Density-matrix bounds for HOS⁺ as S–O–H bends, (8e, 7o)

The model geometry is Cs, with these bond lengths in Å: S–O 1.54; O–H 0.99. Angle: H–O–S 116°. From there the angle S–O–H is set to θ = 90°, 105°, 120°, 135°, 150° and 165°. At each point H is the Coulomb Hamiltonian of 8 electrons in the 7 natural orbitals of a ¹A′ CASSCF/cc-pVDZ solution, with 8 inner orbitals (7 a′, 1 a″) kept full. This finite model is defined by its integrals in double precision, and its lower bounds say nothing about the continuum.

Orbitals at 120° (Cs labels; main atomic weights):
1 (a′): on S; S 3s 88%
2 (a′): σ(O–H); O 2p 66%, H 1s 24%
3 (a′): σ(S–O); O 2p 63%, S 3p 30%
4 (a″): π(S–O); O 2p 75%, S 3p 24%
5 (a″): π*(S–O); S 3p 65%, O 2p 23%, non-valence 12%
6 (a′): σ*(S–O); S 3p 51%, O 2p 19%, non-valence 15%
7 (a′): σ*(O–H); H 1s 59%, O 2p 18%, non-valence 16%

E(θ) is H's lowest singlet eigenvalue, in millihartree (mEh) from −472.552 hartree. The correlation energy will mean its depth below the restricted Hartree–Fock solution of H that is reached from Φ, the closed-shell determinant of these orbitals with most weight in that state. How do the lower bounds hold up along this path, and do MP2 or coupled cluster fall below them?

Energy bounds are rounded outwards (lower ones down, upper ones up), and MP2, CCSD and CCSD(T) energies towards E. The bounds' gaps, and the percentages that follow, come from the printed numbers.

⟨H⟩ is linear in the one- and two-electron density matrices (the moments), so its minimum under conditions that every state obeys is a lower bound, here certified in interval arithmetic. The minimizing moments are called the optimum. With annihilators a, occupations n = a†a and their total N, ⟨B†B⟩ ≥ 0 for any linear combination B of monomials aa (D), a†a† (Q) or a†a (G). For aaa (T1) or a†aa (T2), the three-electron terms cancel in ⟨B†B + BB†⟩ ≥ 0. The moments are spin-invariant, and obey the sum rules ⟨X(N − 8)⟩ = ⟨XS_z⟩ = 0 for X = 1 or a†a.

Full CI gives the trial state Ψ (¹A′), which is numerically exact, so the gaps below are the lower bounds' own slack.
θ | natural occupations | weight of Φ | correlation energy | E ≤
90° | 2.00 1.97 1.97 1.94 0.07 0.04 0.03 | 0.94 | 126 | −105.965
105° | 2.00 1.98 1.97 1.94 0.07 0.03 0.02 | 0.94 | 123 | −121.311
120° | 2.00 1.98 1.97 1.94 0.07 0.03 0.02 | 0.94 | 120 | −121.918
135° | 2.00 1.98 1.97 1.93 0.07 0.03 0.02 | 0.94 | 119 | −111.968
150° | 2.00 1.98 1.97 1.93 0.07 0.03 0.02 | 0.94 | 116 | −96.374
165° | 2.00 1.98 1.97 1.93 0.07 0.03 0.02 | 0.94 | 113 | −81.115

Lower bounds, with each gap as a share of the correlation energy:
θ | DQ | DQG | DQG+T1 | DQG+T1+T2
90° | −697 (469%) | −112.71 (5.4%) | −109.65 (2.9%) | −106.529 (0.45%)
105° | −679 (453%) | −127.98 (5.4%) | −124.80 (2.8%) | −121.845 (0.43%)
120° | −657 (446%) | −128.73 (5.7%) | −125.32 (2.8%) | −122.429 (0.43%)
135° | −629 (434%) | −119.05 (6.0%) | −115.33 (2.8%) | −112.456 (0.41%)
150° | −597 (432%) | −103.78 (6.4%) | −99.72 (2.9%) | −96.834 (0.40%)
165° | −568 (431%) | −88.51 (6.5%) | −84.43 (2.9%) | −81.528 (0.37%)
mean seconds | 0.2 | 0.3 | 0.7 | 3.9

Next is the DQG optimum, uncertified. An eigenvalue is the least value of a condition's mean square over B with coefficients of norm 1 (– if above −10⁻⁵).
θ | DQG gap | largest difference from Ψ's occupations | T1 eigenvalue | T2 eigenvalue | gap closed by T1
90° | 6.745 | 0.0093 | −0.0050 | −0.0063 | 45%
105° | 6.669 | 0.0090 | −0.0054 | −0.0070 | 48%
120° | 6.812 | 0.0091 | −0.0054 | −0.0072 | 50%
135° | 7.082 | 0.0093 | −0.0054 | −0.0071 | 53%
150° | 7.406 | 0.0096 | −0.0053 | −0.0069 | 55%
165° | 7.395 | 0.0096 | −0.0048 | −0.0065 | 55%

At 120°, Ψ has the leading weights |2222000⟩ 0.940, |2220200⟩ 0.021, |2211110⟩ 0.014 (digits are occupations of that point's natural orbitals, in order). The DQG optimum violates T2, for example on orbitals 2 [σ(O–H)], 4 [π(S–O)], 5 [π*(S–O)] and 7 [σ*(O–H)]. Take B₁ = a†₂↓a₄↑a₂↑ and B₂ = a†₅↓a₇↑a₂↑ (braces are anticommutators).
rounded mean of | Ψ | DQG
{B₁†, B₁} = n₂↑(1−n₂↓)n₄↑ + (1−n₂↑)n₂↓(1−n₄↑) = n₂↓ − n₂↑n₂↓ + n₂↑n₄↑ − n₂↓n₄↑ | 0.0030 | 0.0032
{B₂†, B₂} = n₂↑(1−n₅↓)n₇↑ + (1−n₂↑)n₅↓(1−n₇↑) | 0.0005 | −0.0004
{B₁†, B₂} = [n₂↑ + (1−n₂↑)]a†₄↑a†₅↓a₇↑a₂↓ = a†₄↑a†₅↓a₇↑a₂↓ | 0.0003 | 0.0031
The last column's −0.0004 for B₂ is already impossible, and the cross term makes it worse. For B = B₁ − B₂, ⟨B†B + BB†⟩ = 0.0032 − 0.0004 − 2×0.0031 = −0.0034, against 0.0029 in Ψ. Alone, this 2×2 block gives E ≥ −128.58, closing 2.2% of the gap.

That optimum also violates T1, for example on orbitals 2 [σ(O–H)], 4 [π(S–O)], 5 [π*(S–O)] and 7 [σ*(O–H)]. Take B₁ = a₇↑a₅↑a₂↓ and B₂ = a₅↓a₅↑a₄↑.
rounded mean of | Ψ | DQG
{B₁†, B₁} = n₂↓n₅↑n₇↑ + (1−n₂↓)(1−n₅↑)(1−n₇↑) = 1 − n₂↓ − n₅↑ − n₇↑ + n₂↓n₅↑ + n₂↓n₇↑ + n₅↑n₇↑ | 0.0030 | 0.0029
{B₂†, B₂} = n₄↑n₅↑n₅↓ + (1−n₄↑)(1−n₅↑)(1−n₅↓) | 0.0020 | 0.0005
{B₁†, B₂} = [n₅↑ + (1−n₅↑)]a†₂↓a†₇↑a₅↓a₄↑ = a†₂↓a†₇↑a₅↓a₄↑ | 0.0003 | 0.0031
In the last column the cross term's size exceeds the Cauchy–Schwarz limit √(0.0029×0.0005) = 0.0012. For B = B₁ − B₂, ⟨B†B + BB†⟩ = 0.0029 + 0.0005 − 2×0.0031 = −0.0028, against 0.0044 in Ψ. Alone, this 2×2 block gives E ≥ −128.67, closing 0.9% of the gap.

At 150°, where the DQG gap is largest in mEh, Ψ has the leading weights |2222000⟩ 0.940, |2220200⟩ 0.023, |2211110⟩ 0.013. The DQG optimum violates T2, for example on orbitals 2 [σ(O–H)], 4 [π(S–O)], 5 [π*(S–O)] and 7 [σ*(O–H)]. Take B₁ = a†₂↓a₄↑a₂↑ and B₂ = a†₅↓a₇↑a₂↑.
rounded mean of | Ψ | DQG
{B₁†, B₁} = n₂↑(1−n₂↓)n₄↑ + (1−n₂↑)n₂↓(1−n₄↑) = n₂↓ − n₂↑n₂↓ + n₂↑n₄↑ − n₂↓n₄↑ | 0.0029 | 0.0025
{B₂†, B₂} = n₂↑(1−n₅↓)n₇↑ + (1−n₂↑)n₅↓(1−n₇↑) | 0.0005 | 0.0000
{B₁†, B₂} = [n₂↑ + (1−n₂↑)]a†₄↑a†₅↓a₇↑a₂↓ = a†₄↑a†₅↓a₇↑a₂↓ | −0.0003 | −0.0023
In the last column B₂ has a mean square of about zero, which by Cauchy–Schwarz leaves no room for such a cross term. For B = B₁ + B₂, ⟨B†B + BB†⟩ = 0.0025 + 0.0000 − 2×0.0023 = −0.0021, against 0.0028 in Ψ. Alone, this 2×2 block gives E ≥ −103.70, closing 1.1% of the gap.

That optimum also violates T1, for example on orbitals 2 [σ(O–H)], 3 [σ(S–O)], 6 [σ*(S–O)] and 7 [σ*(O–H)]. Take B₁ = a₇↓a₃↑a₂↑ and B₂ = a₆↑a₃↓a₃↑.
rounded mean of | Ψ | DQG
{B₁†, B₁} = n₂↑n₃↑n₇↓ + (1−n₂↑)(1−n₃↑)(1−n₇↓) = 1 − n₂↑ − n₃↑ − n₇↓ + n₂↑n₃↑ + n₂↑n₇↓ + n₃↑n₇↓ | 0.0032 | 0.0020
{B₂†, B₂} = n₃↑n₃↓n₆↑ + (1−n₃↑)(1−n₃↓)(1−n₆↑) | 0.0017 | 0.0005
{B₁†, B₂} = −[n₃↑ + (1−n₃↑)]a†₂↑a†₇↓a₆↑a₃↓ = −a†₂↑a†₇↓a₆↑a₃↓ | 0.0005 | 0.0020
In the last column the cross term's size exceeds the Cauchy–Schwarz limit √(0.0020×0.0005) = 0.0010. For B = B₁ − B₂, ⟨B†B + BB†⟩ = 0.0020 + 0.0005 − 2×0.0020 = −0.0015, against 0.0039 in Ψ. Alone, this 2×2 block gives E ≥ −103.74, closing 0.5% of the gap.

At 165°, Ψ has the leading weights |2222000⟩ 0.942, |2220200⟩ 0.024, |2211110⟩ 0.012. The DQG optimum violates T2, for example on orbitals 2 [σ(O–H)], 3 [σ(S–O)], 6 [σ*(S–O)] and 7 [σ*(O–H)]. Take B₁ = a†₂↓a₃↑a₂↑ and B₂ = a†₆↓a₇↑a₂↑.
rounded mean of | Ψ | DQG
{B₁†, B₁} = n₂↑(1−n₂↓)n₃↑ + (1−n₂↑)n₂↓(1−n₃↑) = n₂↓ − n₂↑n₂↓ + n₂↑n₃↑ − n₂↓n₃↑ | 0.0037 | 0.0027
{B₂†, B₂} = n₂↑(1−n₆↓)n₇↑ + (1−n₂↑)n₆↓(1−n₇↑) | 0.0006 | −0.0002
{B₁†, B₂} = [n₂↑ + (1−n₂↑)]a†₃↑a†₆↓a₇↑a₂↓ = a†₃↑a†₆↓a₇↑a₂↓ | −0.0005 | −0.0022
The last column's −0.0002 for B₂ is already impossible, and the cross term makes it worse. For B = B₁ + B₂, ⟨B†B + BB†⟩ = 0.0027 − 0.0002 − 2×0.0022 = −0.0019, against 0.0033 in Ψ. Alone, this 2×2 block, the better of two tried, gives E ≥ −88.40, closing 1.5% of the gap.

MP2, CCSD (iterated from the CISD amplitudes) and CCSD(T) are floating-point values for the same H, on the restricted Hartree–Fock solution that Φ relaxes to.
θ | HOMO–LUMO gap (hartree) | MP2 | CCSD | CCSD(T)
90° | 0.77 | −101.1 | −104.00 | −104.90
105° | 0.77 | −114.5 | −119.40 | −120.36
120° | 0.76 | −114.0 | −120.03 | −121.02
135° | 0.76 | −103.4 | −110.09 | −111.11
150° | 0.75 | −87.6 | −94.53 | −95.56
165° | 0.74 | −73.1 | −79.34 | −80.34
All the values shown lie above the upper bounds, and so above E.

One point's lower bound and another's upper bound enclose E(165°) − E(120°), which the trial energies put at 40.803.
conditions | at least | at most | width over that
DQG | −88.51 − (−121.918) = 33.408 | −81.115 − (−128.73) = 47.615 | 35%
DQG+T1 | −84.43 − (−121.918) = 37.488 | −81.115 − (−125.32) = 44.205 | 16%
DQG+T1+T2 | −81.528 − (−121.918) = 40.39 | −81.115 − (−122.429) = 41.314 | 2.3%
DQG+T1+T2 proves that 120° is the lowest of these points in this orbital space, whereas DQG+T1 cannot rule out 105°.